Building Bazley's bound for ¹Σ⁺, ³Σ⁺ and ³Π in Li₂He⁶⁺ (line, R = 0.6 bohr)

Two electrons move in the continuum around fixed nuclei: Li(1), Li(2) and He lie on a line in that order, with spacing R, where R = 0.6. In atomic units Ĥ = h₁ + h₂ + 1/r₁₂, with h = −∇²/2 − 3/r_Li(1) − 3/r_Li(2) − 2/r_He. Energies omit the nuclear repulsion, 6/0.6 + 9/0.6 + 6/1.2 = 30. The point group is C∞v, of whose rotations about the z axis only multiples of 45° are used to sort the states. In each of the sectors ¹Σ⁺ (totally symmetric), ³Σ⁺ and ³Π (transforming like x), the levels are E₀ ≤ E₁ ≤ …, with each multiplet counted once. Which configurations carry the lower bound on E₀?

Bounds are rounded outwards (lower ones down, upper ones up). Gaps and percentages come from the printed numbers.

The states of h below −1.55 are counted by the eigenvalues above 1 of its Birman–Schwinger kernel. Expanding that in 1950 Sturmians, with a bound on the rest, shows that eigenvalue number 31 is at most 0.952, so there are only 30: 10×σ + 6×π + 3×δ + φ. Gaussian orbitals |i⟩ approximate those, and 5×σ + 3×π + δ more, marked °, allow for correlation. Bounds on their residuals prove h ≥ Σ eᵢ|i⟩⟨i| − 1.55(1 − P), where P projects on all 43. These are the main ones used below, with their radius about the centre of charge, their mean inverse distance from each kind of centre (which shows where they sit) and their e:

orbital | √⟨r²⟩ | ⟨1/r_Li(1)⟩ | ⟨1/r_Li(2)⟩ | ⟨1/r_He⟩ | e
1σ | 0.499 | 2.24 | 3.09 | 1.46 | −12.971
2σ | 0.738 | 2.33 | 1.79 | 1.80 | −8.902
1π | 0.946 | 1.19 | 1.36 | 1.04 | −5.833
3σ | 1.08 | 1.19 | 1.70 | 1.57 | −5.592
4σ | 1.3 | 1.13 | 0.96 | 1.03 | −4.249
2π | 1.4 | 0.88 | 0.87 | 0.88 | −3.597
5σ | 1.7 | 0.87 | 0.79 | 0.76 | −3.554
3π | 2.1 | 0.63 | 0.70 | 0.59 | −2.898
6σ | 2.3 | 0.57 | 0.74 | 0.67 | −2.724
9σ | 3.1 | 0.48 | 0.45 | 0.43 | −1.970
6π | 3.6 | 0.39 | 0.42 | 0.37 | −1.719
10σ | 3.8 | 0.35 | 0.43 | 0.39 | −1.626
12σ° | 1.6 | 1.75 | 1.63 | 1.34 | −0.380
13σ° | 1.4 | 1.88 | 1.57 | 1.29 | −0.282
9π° | 1.4 | 1.25 | 1.92 | 1.14 | −0.066
14σ° | 1.6 | 1.51 | 2.50 | 1.80 | 0.047

Without repulsion a configuration has its bare energy, the sum of its e. A state with an electron outside P is only known to lie above −12.971 − 1.55 = −14.521, a ceiling on every bound from these orbitals. Bazley's projection restores part of the repulsion: by Cauchy–Schwarz, 1/r₁₂ is at least the operator that is (Q r₁₂ Q)⁻¹ on a set Q of configurations and 0 elsewhere, so that replacement lowers every level. A bound is set either by an eigenvalue of the matrix inside Q or by something left outside. Q starts from the lowest configuration. Each later step adds the lowest one outside if that holds the bound down, and otherwise the one that gains most at that step. The first few give a certificate: with their bare energies D on a diagonal and a rounded matrix M ≥ Q r₁₂ Q, completing squares in D + M⁻¹ − x leaves as many negative ones as there are eigenvalues below x. That is done with the exact M⁻¹ and shown rounded, without terms under 0.0005, and rounding M and x can leave it a little below the table's row for the same configurations. The conclusions use each table's last row, and not these short certificates.

¹Σ⁺ has 15·16/2 (σ⊗σ) + 9·10/2 (π⊗π) + 4·5/2 (δ⊗δ) + 1·2/2 (φ⊗φ) = 176 configurations. From above, 256 correlated Gaussians give −23.9560, which leaves 1.9860 to recover from bare (1σ)².

added to Q | its bare energy | bound set by | E₀ ≥ | recovered
(1σ)² | −12.971 − 12.971 = −25.942 | Q's matrix | −24.364 | 79.5%
1σ 3σ | −12.971 − 5.592 = −18.563 | Q's matrix | −24.294 | 83.0%
(2σ)² | −8.902 − 8.902 = −17.804 | Q's matrix | −24.261 | 84.6%
(1π)² | −5.833 − 5.833 = −11.666 | Q's matrix | −24.249 | 85.2%
1σ 6σ | −12.971 − 2.724 = −15.695 | Q's matrix | −24.239 | 85.8%
1σ 14σ° | −12.971 + 0.047 = −12.924 | Q's matrix | −24.226 | 86.4%
1σ 10σ | −12.971 − 1.626 = −14.597 | Q's matrix | −24.216 | 86.9%
all 176 |  | Q's matrix | −24.069 | 94.3%

For the first three, with x = −24.265:

rows of M | rows of M⁻¹, to four decimals | diagonal of D + M⁻¹ − x
0.635  −0.183  0.144 | 1.6931  0.2484  −0.2059 | 0.0161
−0.183  1.074  −0.209 | 0.2484  1.0100  0.1881 | 6.7120
0.144  −0.209  0.932 | −0.2059  0.1881  1.1470 | 7.6080

The quadratic form is about 7.608(v₃ − 0.027v₁ + 0.025v₂)² + 6.707(v₂ + 0.038v₁)² + 0.0009v₁². Outside Q nothing is below 1σ 2σ at −21.873, so E₀ ≥ −24.265, against the table's −24.261.

³Σ⁺ has 15·14/2 (σ⊗σ) + 9·8/2 (π⊗π) + 4·3/2 (δ⊗δ) = 147 configurations. From above, 256 correlated Gaussians give −20.6826, which leaves 1.1904 to recover from bare 1σ 2σ.

added to Q | its bare energy | bound set by | E₀ ≥ | recovered
1σ 2σ | −12.971 − 8.902 = −21.873 | Q's matrix | −20.826 | 88.0%
2σ 3σ | −8.902 − 5.592 = −14.494 | Q's matrix | −20.783 | 91.6%
1σ 5σ | −12.971 − 3.554 = −16.525 | Q's matrix | −20.774 | 92.3%
1σ 12σ° | −12.971 − 0.380 = −13.351 | Q's matrix | −20.767 | 92.9%
1σ 9σ | −12.971 − 1.970 = −14.941 | Q's matrix | −20.760 | 93.5%
2σ 6σ | −8.902 − 2.724 = −11.626 | Q's matrix | −20.756 | 93.8%
2σ 13σ° | −8.902 − 0.282 = −9.184 | Q's matrix | −20.753 | 94.1%
all 147 |  | Q's matrix | −20.703 | 98.3%

For the first three, with x = −20.776:

rows of M | rows of M⁻¹, to four decimals | diagonal of D + M⁻¹ − x
0.956  −0.241  −0.136 | 1.1046  0.1886  0.0776 | 0.0076
−0.241  1.367  0.109 | 0.1886  0.7675  −0.0347 | 7.0495
−0.136  0.109  1.672 | 0.0776  −0.0347  0.6067 | 4.8577

The quadratic form is about 7.050(v₂ + 0.027v₁ − 0.005v₃)² + 4.857(v₃ + 0.016v₁)² + 0.0013v₁². Outside Q nothing is below 1σ 3σ at −18.563, so E₀ ≥ −20.776, against the table's −20.774.

³Π has 15·9 (σ⊗π) + 9·4 (π⊗δ) + 4·1 (δ⊗φ) = 175 configurations. From above, 256 correlated Gaussians give −17.7132, which leaves 1.0908 to recover from bare 1σ 1π.

added to Q | its bare energy | bound set by | E₀ ≥ | recovered
1σ 1π | −12.971 − 5.833 = −18.804 | Q's matrix | −17.847 | 87.7%
1σ 3π | −12.971 − 2.898 = −15.869 | Q's matrix | −17.824 | 89.8%
1π 3σ | −5.833 − 5.592 = −11.425 | Q's matrix | −17.813 | 90.9%
1σ 9π° | −12.971 − 0.066 = −13.037 | Q's matrix | −17.804 | 91.7%
1σ 6π | −12.971 − 1.719 = −14.690 | Q's matrix | −17.793 | 92.7%
2σ 2π | −8.902 − 3.597 = −12.499 | Q's matrix | −17.787 | 93.2%
1π 4σ | −5.833 − 4.249 = −10.082 | Q's matrix | −17.783 | 93.6%
all 175 |  | Q's matrix | −17.731 | 98.4%

For the first three, with x = −17.814:

rows of M | rows of M⁻¹, to four decimals | diagonal of D + M⁻¹ − x
1.045  −0.246  −0.133 | 0.9979  0.1228  0.0948 | 0.0079
−0.246  1.987  0.016 | 0.1228  0.5184  0.0058 | 2.4634
−0.133  0.016  1.379 | 0.0948  0.0058  0.7342 | 7.1232

The quadratic form is about 7.123(v₃ + 0.013v₁ + 0.001v₂)² + 2.463(v₂ + 0.050v₁)² + 0.0005v₁². Outside Q nothing is below 1σ 2π at −16.568, so E₀ ≥ −17.814, against the table's −17.813.

Taking out of the full Q every configuration with an orbital of one symmetry lowers the bounds by:

orbitals | ¹Σ⁺ | ³Σ⁺ | ³Π
σ | 1.873 (to bare (1σ)²) | 1.170 (to bare 1σ 2σ) | 1.073 (to bare 1σ 1π)
π | 0.054 | 0.011 | 1.073 (to bare 1σ 1π)
δ | 0.001 | under 0.001 | 0.013
φ | under 0.001 | unused | under 0.001

The full bounds took 20 s. In the vector that attains each (uncertified), the slack comes from the projected repulsion and from replacing h by e. Those two parts reach from the unrounded bound up to that vector's own true energy, and so need not add up to the gap to the Gaussians' upper bound. That gap is also given relative to the ionization energy (the ion's ground energy, from a separate trial function, less this level's upper bound: −12.968 + 23.956 = 10.988 for ¹Σ⁺, −12.968 + 20.682 = 7.714 for ³Σ⁺, −12.968 + 17.713 = 4.745 for ³Π).

sector | leading weights | true − projected repulsion | ⟨h₁ + h₂⟩ − bare | gap
¹Σ⁺ | (1σ)² 0.992, 1σ 3σ 0.0036, (2σ)² 0.0018 | 1.9211 − 1.8079 = 0.1132 | 0.0091 | 0.1130 (1.0%)
³Σ⁺ | 1σ 2σ 0.996, 2σ 3σ 0.0012, 1σ 5σ 0.00066 | 1.1616 − 1.1484 = 0.0132 | 0.0077 | 0.0204 (0.26%)
³Π | 1σ 1π 0.992, 1σ 3π 0.0055, 1σ 9π° 0.00057 | 1.0538 − 1.0408 = 0.0130 | 0.0072 | 0.0178 (0.38%)